Charge transfer with three strictly correlated electrons on 5 sites of a diamond lattice

A finite lattice model has three electrons, at most two per site. With coordinates in units of 1/√3, the sites are A (2,1,0), B (1,0,1), C (3,2,1), D (0,1,2), E (2,3,2). The Coulomb pair energy 60/r is rounded to w = 60, 37, 31 at squared distances r² = 1, 8/3, 11/3. A pair on one site has w = 90. For 0 ≤ x ≤ 0.5 the mean occupations are ρ = A 0.2 + x, B 0.5 − x, C 0.1 + x, D 2 − x, E 0.2. A plan is a mixture of configurations (lists of occupied sites) with these means, and V(x) is the least mean repulsion of any plan.

The pair energies are
   A  B  C  D  E
A 90 60 60 37 37
B    90 37 60 31
C       90 31 60
D          90 37
E             90

Lower bounds. For a potential u on the sites, let c be the least of repulsion minus summed u over the 30 configurations. Averaging over a plan gives V(x) ≥ c + Σ u_i ρ_i(x), a line of slope u_A + u_C − u_B − u_D. Each u below is optimal at the stated x, and a configuration that attains c is in brackets.
1. At x = 0, u = (12, 58, 0, 94, 12) has c = 164 − 200 = −36 (ADD) and Σuρ = 221.8 − 140x, so V ≥ 185.8 − 140x.
2. At x = 0.5, u = (29, 29, 17, 53, 0) has c = 128 − 99 = 29 (ACD) and Σuρ = 128 − 36x, so V ≥ 157 − 36x.
3. Lines 1 and 2 cross at x ≈ 0.28, where u = (12, 29, 0, 53, 0) has c = 164 − 118 = 46 (ADD) and Σuρ = 122.9 − 70x, so V ≥ 168.9 − 70x.
4. Lines 1 and 3 cross at x ≈ 0.24, where u = (12, 58, 0, 82, 0) has c = 164 − 176 = −12 (ADD) and Σuρ = 195.4 − 128x, so V ≥ 183.4 − 128x.

Upper bounds. At both ends, and wherever the highest line changes, a plan attains it:
x = 0: 0.5 BDD + 0.2 ADD + 0.2 DDE + 0.1 CDD costs 0.5·210 + 0.2·164 + 0.2·164 + 0.1·152 = 185.8.
Lines 1 and 4, x = 2.4/12 = 0.2: 0.4 ADD + 0.3 CDD + 0.2 BDE + 0.1 BDD costs 0.4·164 + 0.3·152 + 0.2·128 + 0.1·210 = 157.8.
Lines 4 and 3, x = 14.5/58 = 0.25: 0.45 ADD + 0.3 CDD + 0.2 BDE + 0.05 BCD costs 0.45·164 + 0.3·152 + 0.2·128 + 0.05·128 = 151.4.
Lines 3 and 2, x = 11.9/34 = 0.35: 0.35 ADD + 0.3 CDD + 0.2 ADE + 0.15 BCD costs 0.35·164 + 0.3·152 + 0.2·111 + 0.15·128 = 144.4.
x = 0.5: 0.3 ACD + 0.3 CDD + 0.2 ADD + 0.2 ADE costs 0.3·128 + 0.3·152 + 0.2·164 + 0.2·111 = 139.
Mixing neighbouring plans attains it in between, so V is exact throughout. Its greatest sag below its end-to-end chord is 11, and relative to that the largest gap was 23% with 2 lines and 4.5% with 3.

At a kink two potentials are optimal, so their difference stops a combination of counts n from fluctuating:
x | slope | in every optimal plan
0.2 | −140 → −128 | n(DE) = 2
0.25 | −128 → −70 | n(BD) = 2
0.35 | −70 → −36 | n(AC) = 1
For any bias b between −128 and −70, V(x) − bx is least at x = 0.25.